A lower bound from overlapping impurity models for a 16-site piece of the square lattice in the Hubbard model

The sites, with one orbital each, lie on a square grid:

 1   2   3   4   5
 6   7   8   9  10
    11      12
    13  14  15
        16

The 20 nearest-neighbour bonds are 1–2–3–4–5, 6–7–8–9–10, 13–14–15, 1–6, 2–7, 3–8, 4–9, 5–10, 7–11, 9–12, 11–13, 12–15 and 14–16. The Hamiltonian is H = −t Σ hᵢⱼ + U Σ nᵢ↑nᵢ↓, where hᵢⱼ = Σσ (c†ᵢσ cⱼσ + h.c.) hops along a bond. Here t = 1 and U = 3, so energies are in units of t.

We bound E₀, the lowest energy of this finite lattice model with 14 electrons, by writing H as small impurity models plus free electrons.

Bounds are rounded outwards (lower ones down, upper ones up). Gaps and their percentages come from the printed numbers.

The one-electron levels are ±2.849, ±2.175, ±1.936, ±1.126, ±1 (twice), ±0.362 and 0 (twice), so 14 free electrons close a shell below a gap of 0.362. The best determinant found, with Sᶻ = 1, gives −12.272 and a matrix-product state of bond dimension 320 gives E₀ ≤ −13.892. The difference, 1.620, serves as the correlation energy.

Let P be the spin-summed density matrix of free electrons at a temperature τ. For τ = 0.5, the best of seven tried for single sites, the chemical potential is −0.31 and the occupations, each rounded from its full value, are 1.99, 1.95, 1.93, 1.67, 1.60 (×2), 1.05, 0.70 (×2), 0.41, 0.14 (×2), 0.11, 0.02, 0.01 and under 0.01. In P, site i is tied to just one other orbital, its bath fᵢ ∝ Σ Pᵢⱼcⱼ over j ≠ i. Since 3n↑n↓ = 1.5(n − 1)² + 1.5(n − 1), we take from H, for each site, the two-orbital piece 1.5(nᵢ − 1)² − vΣσ(c†ᵢσfᵢσ + h.c.) + a(nᵢ − 1) + b(Σσ f†ᵢσfᵢσ − 1), with fᵢ normalized. What remains has no interaction, and the lowest energies of all the parts add up to a lower bound, although the fᵢ overlap. A piece's lowest energy is taken over all electron numbers. Below, fᵢ is row i of 100P, rounded and without its smallest entries, for the first of the equivalent sites; v, a and b are tuned; and the slack is the piece's mean in the symmetry-averaged trial state less its bound.

sites | fᵢ ∝ | v | a | b | energy ≥ | slack
1, 5 | 53c₆ + 48c₂ − 16c₈ − 12c₁₁ + 7c₇ − 3c₉ + 3c₁₀ + 3c₁₂ − 3c₁₃ | 0.54 | 0.84 | 0.24 | −0.6036 | 0.102
2, 4 | 48c₁ + 46c₃ + 31c₇ − 12c₉ + 9c₆ + 6c₈ + 4c₄ − 4c₁₀ − 4c₁₃ + 3c₁₅ | 0.42 | 0.83 | 0.15 | −0.4202 | 0.147
3 | 46c₂ + 46c₄ + 40c₈ − 16c₆ − 16c₁₀ − 9c₁₁ − 9c₁₂ + 4c₇ + 4c₉ + 3c₁₄ | 0.53 | 0.79 | 0.28 | −0.5760 | 0.106
6, 10 | 53c₁ + 42c₇ − 16c₃ + 9c₂ − 6c₁₃ − 4c₄ + 3c₅ + 3c₁₁ | 0.43 | 0.85 | 0.24 | −0.4267 | 0.121
7, 9 | 48c₁₁ + 42c₆ + 41c₈ + 31c₂ − 12c₄ + 7c₁ + 6c₁₃ − 5c₁₄ + 4c₃ − 3c₅ | 0.52 | 0.75 | 0.18 | −0.5665 | 0.155
8 | 41c₇ + 41c₉ + 40c₃ − 16c₁ − 16c₅ + 6c₂ + 6c₄ − 5c₁₃ − 5c₁₅ + 4c₁₁ + 4c₁₂ | 0.42 | 0.81 | 0.17 | −0.4149 | 0.176
11, 12 | 58c₁₃ + 48c₇ − 12c₁ − 9c₃ − 9c₁₆ − 7c₁₅ + 5c₁₄ + 4c₈ + 3c₅ + 3c₆ − 3c₁₂ | 0.53 | 0.81 | 0.21 | −0.5870 | 0.131
13, 15 | 58c₁₁ + 47c₁₄ − 7c₁₂ + 7c₁₆ − 6c₆ + 6c₇ − 5c₈ − 4c₂ + 4c₁₅ − 3c₁ + 3c₄ | 0.51 | 0.87 | 0.29 | −0.5513 | 0.112
14 | 56c₁₆ + 47c₁₃ + 47c₁₅ − 5c₇ − 5c₉ + 5c₁₁ + 5c₁₂ + 3c₃ | 0.7 | 0.73 | 0.33 | −0.8565 | 0.141
16 | 56c₁₄ − 9c₁₁ − 9c₁₂ + 7c₁₃ + 7c₁₅ | 0.27 | 0.9 | 0.13 | −0.2191 | 0.136

The 16 pieces add up to at least −8.3771. H's one-body matrix less theirs has eigenvalues e = −2.694, −2.045, −1.794, −1.151, −1.133, −1.102, −1.044, −1.040, −1.039, −1.025, −0.984, −0.978, −0.953, −0.414, 0.052 and 0.685, and the remainder is Σ e(n − 1) over those orbitals, plus (U/2)(14 − 16) = −3. With 14 electrons Σ e(n − 1) is at least −5.267, so E₀ ≥ −3 − 5.267 − 8.3771 = −16.6441. The 16 pieces' slacks add up to 2.095, which is 76% of the 2.7521 between this and the upper bound. The pieces take so much hopping that the gap at the Fermi level shrinks from 0.362 to almost nothing in the remainder.

With P unrounded, τ sets how far the baths reach. A piece can also be a bond with its baths (orthogonalized to it and each other), any one-body terms and tuned shares of U. Each bound is found and verified in about 0.3 s for sites and 1.4 s for bonds, and gaps are shares of the correlation energy.

τ | neighbours' share of Σ Pᵢⱼ², i ≠ j | E₀ ≥ from 16 sites | gap | E₀ ≥ from 20 bonds | gap
0.1 | 80% | −17.380 | 215% | −15.767 | 116%
0.2 | 85% | −17.017 | 193% | −15.629 | 107%
0.3 | 88% | −16.797 | 179% | −15.488 | 99%
0.5 | 93% | −16.589 | 166% | −15.285 | 86%
0.7 | 96% | −16.613 | 168% | −15.191 | 80%
1 | 98% | −16.756 | 177% | −15.161 | 78%
2 | 99.6% | −17.039 | 194% | −15.333 | 89%

Without baths, the bounds and gaps are −20.900 (433%) for sites, −18.927 (311%) for bonds, −17.366 (214%) for triples and −15.935 (126%) for connected sets of four. At best, −15.161 ≤ E₀ ≤ −13.892. At other U, the best of those temperatures give:

U | best determinant | E₀ ≤ | τ | E₀ ≥ from sites | gap | τ | E₀ ≥ from bonds | gap
2 | −14.756 | −15.733 | 0.3 | −17.617 | 193% | 0.7 | −16.649 | 94%
4 | −10.432 | −12.450 | 0.7 | −15.811 | 167% | 1 | −14.023 | 78%
8 | −6.928 | −9.183 | 2 | −14.054 | 216% | 2 | −11.614 | 108%